Bounds on the width of the lowest band of a planar rotor in the potential −10 cos 3φ − 6 cos 4φ

A planar rotor has H = (n − g)² + V in units of its rotational constant, with V = −10 cos 3φ − 6 cos 4φ and n = −i d/dφ on functions of period 2π. A flux of g quanta threads its ring. Bound the width of the lowest band, Δ, which is the ground energy at g = ½ minus that at g = 0.

Bounds, including derived ones, are rounded outwards (lower ones down, upper ones up). The relative width of Δ's interval comes from the printed numbers.

Gauging g away makes ψ periodic at g = 0 and antiperiodic at g = ½. Let E₀ be the lowest periodic level, and E₊ and E₋ the lowest even and odd antiperiodic ones, so that Δ = min(E₊, E₋) − E₀. In z = cos φ, V = −48z⁴ − 40z³ + 48z² + 30z − 6. Each of these states has the sign of a known function G, so μₜ = ∫zᵗ Gψ dφ are moments of a positive measure (Handy and Bessis). Write (H − E)Gh = GR, with primes for d/dz. Then ∫GRψ = 0 for h = zᵗ is their recursion, and their Hankel minors are nonnegative.
For E₀, with G = 1 and μ₀ = 1:
  R = (z² − 1)h″ + zh′ + (−48z⁴ − 40z³ + 48z² + 30z − 6 − E)h
  −48μₜ₊₄ − 40μₜ₊₃ + 48μₜ₊₂ + 30μₜ₊₁ + [(t² − 6) − E]μₜ − t(t − 1)μₜ₋₂ = 0
  μ₄ = (−6 − E + 30μ₁ + 48μ₂ − 40μ₃)/48
  μ₅ = (30 + 5E − 180μ₁ − 6Eμ₁ − 60μ₂ + 488μ₃)/288
  μ₆ = (−438 − 61E + 1980μ₁ + 30Eμ₁ + 1956μ₂ − 36Eμ₂ − 2800μ₃)/1728
  μ₂μ₄ − μ₃² = (−6μ₂ − Eμ₂ + 30μ₁μ₂ + 48μ₂² − 40μ₂μ₃ − 48μ₃²)/48 ≥ 0
For E₊, with G = cos(φ/2) and μ₀ = 1:
  R = (z² − 1)h″ + (2z − 1)h′ + (−48z⁴ − 40z³ + 48z² + 30z − 5.75 − E)h
  −48μₜ₊₄ − 40μₜ₊₃ + 48μₜ₊₂ + 30μₜ₊₁ + [0.25(4t² + 4t − 23) − E]μₜ − tμₜ₋₁ − t(t − 1)μₜ₋₂ = 0
  μ₄ = (−23 − 4E + 120μ₁ + 192μ₂ − 160μ₃)/192
  μ₅ = (91 + 20E − 690μ₁ − 24Eμ₁ − 240μ₂ + 1952μ₃)/1152
  μ₆ = (−1571 − 244E + 7482μ₁ + 120Eμ₁ + 8148μ₂ − 144Eμ₂ − 11200μ₃)/6912
  μ₂μ₄ − μ₃² = (−23μ₂ − 4Eμ₂ + 120μ₁μ₂ + 192μ₂² − 160μ₂μ₃ − 192μ₃²)/192 ≥ 0
For E₋, with G = sin(φ/2) and μ₀ = 1:
  R = (z² − 1)h″ + (2z + 1)h′ + (−48z⁴ − 40z³ + 48z² + 30z − 5.75 − E)h
  −48μₜ₊₄ − 40μₜ₊₃ + 48μₜ₊₂ + 30μₜ₊₁ + [0.25(4t² + 4t − 23) − E]μₜ + tμₜ₋₁ − t(t − 1)μₜ₋₂ = 0
  μ₄ = (−23 − 4E + 120μ₁ + 192μ₂ − 160μ₃)/192
  μ₅ = (139 + 20E − 690μ₁ − 24Eμ₁ − 240μ₂ + 1952μ₃)/1152
  μ₆ = (−1811 − 244E + 8058μ₁ + 120Eμ₁ + 8148μ₂ − 144Eμ₂ − 11200μ₃)/6912
  μ₂μ₄ − μ₃² = (−23μ₂ − 4Eμ₂ + 120μ₁μ₂ + 192μ₂² − 160μ₂μ₃ − 192μ₃²)/192 ≥ 0

An h with R > 0 contradicts this, and so excludes E. For G = 1 and E = −5,
  h = −z⁶ − 4z⁵ + 2.3z⁴ + 6z³ − 3.1z² − 2.9z + 1.817
  h′ = −6z⁵ − 20z⁴ + 9.2z³ + 18z² − 6.2z − 2.9
  h″ = −30z⁴ − 80z³ + 27.6z² + 36z − 6.2
  R = 48z¹⁰ + 232z⁹ + 1.6z⁸ − 602z⁷ − 135.8z⁶ + 524.2z⁵ + 124.484z⁴ − 176.88z³ − 36.684z² + 18.51z + 4.383
R is positive for −1 < z < 1, with minimum 0.011 at z ≈ 0.950. Here h changes sign at z ≈ 0.772. Kept only where h < 0, so that hR < 0, the test function is a trial state of energy below E, so E₀ < −5.
For G = cos(φ/2) and E = −7.6,
  h = z⁸ − z⁶ − z⁵ + z⁴ + z³ − 0.3z² − 0.75z + 0.375
  h′ = 8z⁷ − 6z⁵ − 5z⁴ + 4z³ + 3z² − 0.6z − 0.75
  h″ = 56z⁶ − 30z⁴ − 20z³ + 12z² + 6z − 0.6
  R = −48z¹² − 40z¹¹ + 96z¹⁰ + 118z⁹ + 17.85z⁸ − 174z⁷ − 107.45z⁶ + 100.15z⁵ + 84.45z⁴ − 30.15z³ − 21.855z² + 2.9625z + 2.04375
R is positive for −1 < z < 1. As h > 0 too, the local energy E + R/h exceeds E, and E₊ > −7.6 (Barta).
The table has the best bounds found as more moments are used, each with an exactly checked h. Diagonalization guides the search for E.

moments up to | E₀ | E₊ | E₋ | Δ | seconds
z⁴ | [−16.05, 14.53] | [−15.81, 14.84] | [−15.81, 14.75] | ≤ 30.8 | 0.1
z⁶ | [−11.17, 5.12] | [−10.68, 7.37] | [−11.98, 5.13] | ≤ 16.3 | 0.1
z⁸ | [−9.77, 0.13] | [−9.58, −0.26] | [−4.89, 2.81] | ≤ 9.51 | 0.1
z¹⁰ | [−8.13, −5.00] | [−7.92, −5.59] | [−4.76, −3.15] | ≤ 2.54 | 0.1
z¹² | [−7.58, −6.84] | [−7.48, −6.95] | [−3.77, −3.36] | ≤ 0.63 | 0.1
z¹⁶ | [−7.241, −7.209] | [−7.235, −7.214] | [−3.642, −3.628] | ≤ 0.027 | 0.2
z²⁰ | [−7.22516, −7.22444] | [−7.22500, −7.22457] | [−3.63570, −3.63553] | ≤ 0.00059 | 0.3
z²⁴ | [−7.2248005, −7.2247907] | [−7.2247946, −7.2247891] | [−3.63561643, −3.63561556] | ≤ 0.0000114 | 0.4
z²⁸ | [−7.224795617, −7.224795528] | [−7.224791936, −7.224791889] | [−3.6356159927, −3.6356159885] | [0.000003592, 0.000003728] | 0.7
z³² | [−7.22479557265, −7.22479557207] | [−7.22479191280, −7.22479191251] | [−3.63561599053, −3.63561599044] | [0.00000365927, 0.00000366014] | 0.9

The last interval for Δ has a width of 2.4×10⁻⁴ times its midpoint. At g = ½ the ground state is even about φ = 0 in this gauge, and the first excitation energy lies in [3.58917592198, 3.58917592236].

The same method gives Δ as the moment of inertia is scaled, with V and the unit of energy kept. The factors 2 and 3 were not tried, as diagonalization gives too small a Δ there.

factor | Δ
0.5 | [0.0059494, 0.0059521]
1 | [0.00000365927, 0.00000366014]